Lowest energy at 6 flux quanta per cell in a hexagonal lattice with plane group p31m

A spinless charge in the infinite plane has H = (−i∇ − A)² + V, with

V = 0.2 C₁ − 0.05 C₂ + 0.05 C₃
C₁ = cos x + cos y + cos(x − y)
C₂ = sin(2x − y) − sin(x − 2y) − sin(x + y)
C₃ = cos 2x + cos 2y + cos(2x − 2y)

The coordinates are the phases bᵢ·r of the cell's reciprocal basis, so ∇² = ∂x² + ∂x∂y + ∂y², with energies in units of ħ²b₁²/2m. Reciprocal vectors G = (h, j) have integer entries, and |G|² = h² + hj + j². Lengths are in units of 1/b₁. The field B = curl A is uniform, and B times the cell's area is 2π × 6. Bound the bottom E₀ of the spectrum.

Bounds are rounded outwards (lower ones down, upper ones up) unless marked ≈, and the factors exp(−X/2) and √(1 − exp(−X)) below are rounded up. Percentages come from the printed numbers.

The cell's area is 4π²/√0.75, so B ≈ 0.8269933, and without V the Landau levels are (2n + 1)B. Term by term V ≥ −(0.2×3 + 0.05×3 + 0.05×3) = −0.9, and subdividing the cell proves V ≥ v = −0.376. Hence E₀ ≥ B + v ≥ 0.450. By the diamagnetic inequality, E₀ is also at least its value with no field, which plane waves put above −0.050. To mix the two, let K = (−i∇ − A)² ≥ B and write H = 0.9K + (0.1K + V). The bracket is at least the bottom of −0.1∇² + V, which plane waves put above −0.177. So E₀ ≥ 0.9B − 0.177 ≥ 0.567, better than either.

Let P project on the lowest Landau level. It turns a wave exp(iG·r) into exp(−X/2) times a unitary, with X = |G|²/2B. These are the waves of V and V²:

wave | G² | sum of coefficients' sizes ≤ | X | exp(−X/2) ≤
C₁ | 1 | 3 | 0.6046 | 0.740
C₂ | 3 | 3 | 1.814 | 0.404
C₃ | 4 | 3 | 2.42 | 0.299
C₄ = cos(2x − y) + cos(x − 2y) + cos(x + y) | 3 | 3 | 1.814 | 0.404
C₅ = cos(3x − 2y) + cos(3x − y) + cos(2x − 3y) + cos(2x + y) + cos(x − 3y) + cos(x + 2y) | 7 | 6 | 4.23 | 0.121
C₆ = sin(3x − 2y) + sin(3x − y) − sin(2x − 3y) − sin(2x + y) − sin(x − 3y) − sin(x + 2y) | 7 | 6 | 4.23 | 0.121
C₇ = cos 3x + cos 3y + cos(3x − 3y) | 9 | 3 | 5.44 | 0.066
C₈ = cos(4x − 2y) + cos(2x − 4y) + cos(2x + 2y) | 12 | 3 | 7.26 | 0.027
C₉ = sin(4x − 3y) + sin(4x − y) − sin(3x − 4y) − sin(3x + y) − sin(x − 4y) − sin(x + 3y) | 13 | 6 | 7.86 | 0.020
C₁₀ = cos 4x + cos 4y + cos(4x − 4y) | 16 | 3 | 9.67 | 0.008

So ‖PVP‖ ≤ 0.6×0.74 + 0.15×0.404 + 0.15×0.299 = 0.54945. Each wave leaks out of the level with amplitude √(1 − exp(−X)), so the squared coupling to higher levels is at most (0.6×0.674 + 0.15×0.915 + 0.15×0.955)² ≤ 0.470. It's also at most ‖PV²P‖, and
V² = 0.0675 + 0.05 C₁ + 0.0225 C₃ + 0.0575 C₄ + 0.01 C₅ − 0.0075 C₆ + 0.0125 C₇ + 0.00125 C₈ − 0.0025 C₉ + 0.00125 C₁₀
makes that at most 0.0675 + 0.15×0.74 + 0.0675×0.299 + 0.1725×0.404 + 0.06×0.121 + 0.045×0.121 + 0.0375×0.066 + 0.00375×0.027 + 0.015×0.02 + 0.00375×0.008 ≤ 0.284. The two blocks of H are at least B − 0.54945 ≥ 0.2775 and 3B + v ≥ 2.1049. The 2×2 matrix with that diagonal and squared coupling 0.284 gives E₀ ≥ 0.133, which is no improvement. From above, the level's Gaussian state damps each wave by exp(−X). Centred at (2/3, 4/3)π, where C₁ ≈ −1.50, C₂ ≈ 0 and C₃ ≈ −1.50, it gives E₀ ≤ 0.657.

The unitaries for (1, 0) and (0, 1) commute up to exp(±2πi × 1/6), so they reduce to 6×6 clock and shift matrices, times phases exp(iθ₁) and exp(iθ₂). Now let P keep N levels. At each θ, Ritz's method gives an upper bound. Any E < (2N + 1)B + v is a lower one if no eigenvalue falls below it on subtracting [PV²P − (PVP)²]/[(2N + 1)B + v − E] (Schur). The best state's energy is stationary in θ, so a grid of half-spacing δ misses it by at most ½Σ|V(G)|(|h| + |j|)²δ² ≈ 1.75δ², an allowance that the lower bounds include.

N | (2N + 1)B + v | E₀ ≥ | E₀ ≤ | width/(B − E₀) | allowance for θ | time
1 | 2.10 | 0.6197 | 0.6284 | 4.3% | 0.00016 | 0.5 s
2 | 3.76 | 0.6234 | 0.6266 | 1.6% | 1.8×10⁻⁵ | 0.7 s
4 | 7.07 | 0.62407 | 0.62428 | 0.10% | 1.8×10⁻⁵ | 1.1 s
8 | 13.68 | 0.624092 | 0.624113 | 0.010% | 1.8×10⁻⁵ | 3.2 s

So 0.624092 ≤ E₀ ≤ 0.624113, and the lattice lowers the energy by between 0.202880 and 0.202902. The lowest level's upper bound alone finds 98% of the proved 0.202880. At other fields:

flux quanta | B | E₀ | B − E₀
0 | 0 | [−0.050, −0.049] | [0.049, 0.050]
3 | 0.4135 | [0.247, 0.249] | [0.164, 0.167]
6 | 0.8269933 | [0.624092, 0.624113] | [0.202880, 0.202902]
12 | 1.65399 | [1.402, 1.403] | [0.250, 0.252]